Delsarte–Yudin bounds for 40 particles on the sphere S² with the Riesz repulsion 1/r⁵

N = 40 classical particles lie on the unit sphere in ℝ³, and r is the chord between two. The energy E sums 1/r⁵ over all 780 pairs, and E₀ is its minimum.

Bounds are rounded outwards (lower ones down, upper ones up). Gaps come from the printed bounds, and shares of the gap are rounded so that they add up.

With t = x·y = 1 − r²/2, a pair has f(t) = 1/(2 − 2t)^(5/2). The zonal polynomials of S² are P₁ = t, P₂ = (3t² − 1)/2, P₃ = (5t³ − 3t)/2, P₄ = (35t⁴ − 30t² + 3)/8, P₅ = (63t⁵ − 70t³ + 15t)/8, P₆ = (231t⁶ − 315t⁴ + 105t² − 5)/16, P₇ = (429t⁷ − 693t⁵ + 315t³ − 35t)/16, … By the addition theorem, each structure factor S_k = 1 + (1/20) Σ_pairs P_k(t) is a sum of squares. For h = Σ c_k P_k,
E = 800 c₀ − 20 h(1) + Σ_pairs (f − h) + 20 Σ_(k≥1) c_k S_k,
so E₀ ≥ 800 c₀ − 20 h(1) if h ≤ f and c₁, c₂, … ≥ 0.

Where should h touch f? The uniform moments are ⟨t^j⟩ = 0, 1/3, 0, 1/5, 0, 1/7, 0, 1/9, 0, … If S₁ to S_m vanished, a particle's 39 partners would have Σ t^j = 40⟨t^j⟩ − 1 = −1, 37/3, −1, 7, −1, 33/7, −1, 31/9, −1, … up to j = m. Rule m, the Gauss or Radau quadrature for these sums, puts w partners at each root t of a polynomial. As f's derivatives are nonnegative, its Hermite interpolant there is an h ≤ f. Each has c_k ≥ 0, and proves E₀ ≥ 20 Σ w f. The last column is the rule's own 1 + Σ w P_(m+1)(t), which no real configuration can make negative. The table skips some m, and its entries are calculated from the unrounded t and w.
m | polynomial | t (w) | f(t) | lower bound | S_(m+1)
1 | 39t + 1 | −1/39 (39) | 0.1659 | 129 | −18
2 | (t + 1)(57t − 17) | −1 (9.73), 0.298 (29.27) | 0.03125, 0.4285 | 256 | −20
3 | 54t² + 3t − 17 | −0.590 (19.43), 0.534 (19.57) | 0.05549, 1.192 | 488 | −13
4 | (t + 1)(85t² − 28t − 17) | −1 (4.31), −0.312 (19.87), 0.641 (14.82) | 0.03125, 0.08968, 2.294 | 718 | −14
7 | 42t⁴ + 7t³ − 33t² − 3t + 3 | −0.868 (6.62), −0.372 (12.44), 0.279 (12.56), 0.794 (7.38) | 0.03707, 0.08024, 0.4006, 9.150 | 1476 | −7.3
8 | (t + 1)(63t⁴ − 14t³ − 42t² + 6t + 3) | −1 (1.5), −0.738 (8.38), −0.217 (11.77), 0.367 (10.87), 0.810 (6.48) | 0.03125, 0.04441, 0.1082, 0.5540, 11.29 | 1617 | −6.1
9 | 189t⁵ + 63t⁴ − 182t³ − 42t² + 33t + 3 | −0.915 (4.29), −0.581 (8.74), −0.085 (10.59), 0.428 (9.45), 0.820 (5.93) | 0.03483, 0.05627, 0.1441, 0.7138, 12.83 | 1700.2 | −2.8
10 | (t + 1)(231t⁵ + 21t⁴ − 210t³ − 14t² + 35t + 1) | −1 (0.89), −0.840 (5.25), −0.493 (8.42), −0.028 (9.79), 0.448 (8.87), 0.822 (5.78) | 0.03125, 0.03848, 0.06495, 0.1648, 0.7810, 13.28 | 1720.6 | 2.2
At m = 11, 462t⁶ + 693t⁵ − 315t⁴ − 630t³ + 105t + 5 has a root outside (−1, 1). Rule 10 has S₁₂ = 11, S₁₃ = −2.4, S₁₄ = −2.2, S₁₅ = 0.55, S₁₆ = 0.40.

For an explicit h of degree 7, round the nodes to −0.9, −0.9, −0.4, −0.4, 0.3, 0.3, 0.8, 0.8 (doubled where h is tangent). Calculated unrounded and shown to 4 decimals, f's divided differences are
order 0: 0.0355, 0.0355, 0.0762, 0.0762, 0.4312, 0.4312, 9.8821, 9.8821
order 1: 0.0467, 0.0814, 0.1361, 0.5071, 1.54, 18.9018, 123.5265
order 2: 0.0693, 0.1094, 0.53, 1.4756, 34.7237, 209.2493
order 3: 0.0802, 0.3505, 1.3508, 27.7067, 349.0512
order 4: 0.2252, 0.8336, 21.9633, 267.7871
order 5: 0.5071, 12.4292, 204.8532
order 6: 7.013, 113.1906
order 7: 62.4574
h = 0.0355 + 0.0467(t + 0.9) + 0.0693(t + 0.9)² + 0.0802(t + 0.9)²(t + 0.4) + 0.2252(t + 0.9)²(t + 0.4)² + 0.5071(t + 0.9)²(t + 0.4)²(t − 0.3) + 7.013(t + 0.9)²(t + 0.4)²(t − 0.3)² + 62.4574(t + 0.9)²(t + 0.4)²(t − 0.3)²(t − 0.8)
= −0.3318 + 0.8785t + 10.5404t² − 0.0874t³ − 56.2226t⁴ − 26.6888t⁵ + 81.9619t⁶ + 62.4574t⁷
= 3.646 + 10.2072 P₁ + 13.9292 P₂ + 14.6004 P₃ + 12.6957 P₄ + 9.4227 P₅ + 5.677 P₆ + 2.3294 P₇.
Here f − h = (t + 0.9)²(t + 0.4)²(t − 0.3)²(t − 0.8)² f⁽⁸⁾(ξ)/40320 ≥ 0, h(1) = 72.508 and E₀ ≥ 1466.

Rule 10 violates S₁₃ ≥ 0. Linear programs go further, with h ≤ f proved in interval arithmetic.
degree | k > 10 held at S_k ≈ 0 | nearest shells t (w) with w ≥ 0.01, uncertified | lower bound | next S_k ≤ −0.002 (k ≤ 30) | seconds
13 | 13 | −0.023 (9.68), 0.449 (8.83), 0.822 (5.77) | 1721.4 | S₁₄ = −4.6 | 0.1
14 | 13, 14 | 0.002 (8.8), 0.454 (8.66), 0.823 (5.75) | 1724.0 | S₁₅ = −4.3 | 0.08
15 | 13, 14, 15 | 0.074 (5.8), 0.461 (8.33), 0.823 (5.71) | 1727.0 | S₁₆ = −4.3 | 0.08
16 | 13, 14, 15, 16 | 0.2 (3.42), 0.472 (7.64), 0.824 (5.68) | 1730.3 | S₁₇ = −3.7 | 0.1
30 | 13, 14, 15, 16, 17, 18, 19, 22, 25, 26, 27, 30 | 0.362 (4.87), 0.511 (4.7), 0.824 (5.61) | 1735.1 | – | 0.2

The best of 1000 numerical descents has, numerically, the point group Td, 4 kinds of site (12 + 12 + 12 + 4) and the Delaunay coordinations 5 (×12), 6 (×28), with t from −0.993 to 0.849. Its verified energy gives 1735.1 ≤ E₀ ≤ 1776.7. Relative to the upper bound, the gap is 93% at degree 1, 86% at 2, 73% at 3, 60% at 4, 17% at 7, 9.0% at 8, 4.3% at 9, 3.2% at 10, 3.1% at 13, 3.0% at 14, 2.8% at 15, 2.6% at 16 and 2.3% at 30.

Of the remaining gap of 41.6, Σ (f − h) supplies 61.5% (all shares are uncertified, and from unrounded values). Here the trial's pairs are assigned to the relaxed optimum's nearest shell in t, for the first 7 of 12:
r | partners, relaxed | partners, trial | share of gap
0.593 | 5.61 | 5.7 | 59.7%
0.989 | 4.70 | 4.8 | 1.2%
1.129 | 4.87 | 5.1 | 0.5%
1.420 | 7.03 | 6 | 0.1%
1.562 | 3.67 | 5.1 | under 0.1%
1.721 | 2.95 | 1.8 | under 0.1%
1.764 | 3.61 | 4.2 | under 0.1%
The S_k supply 38.5%, with 7.1% from those that the next table leaves out. Forbidding P_k at degree 30 adds the last column to the relative gap. A 0 means zero within the solvers' tolerance.
k | c_k | relaxed S_k | trial S_k | share of gap | loss
1 | 14.6 | 0 | 0 | 0% | 95%
2 | 20.2 | 0 | 0 | 0% | 88%
6 | 12.7 | 0 | 0.015 | 9.5% | 34%
8 | 4.58 | 0 | 0.014 | 3.2% | 12%
9 | 1.99 | 0 | 0.049 | 4.7% | 5.7%
10 | 0.544 | 0 | 0.077 | 2.0% | 0.68%
11 | 0 | 4.5 | 5.1 | 0% | 0
12 | 0 | 5.5 | 4.1 | 0% | 0
13 | 0.199 | 0 | 0.044 | 0.4% | 0.36%
14 | 0.365 | 0 | 0.37 | 6.5% | 0.43%
15 | 0.405 | 0 | 0.26 | 5.1% | 0.38%

No slack term can exceed the gap, so a ground state has every r ≥ 0.4 (by interval bounds on the last f − h; the trial's least is 0.550) and S₁ ≤ 41.6/(20c₁) ≤ 0.15, or |Σx| ≤ 2.5.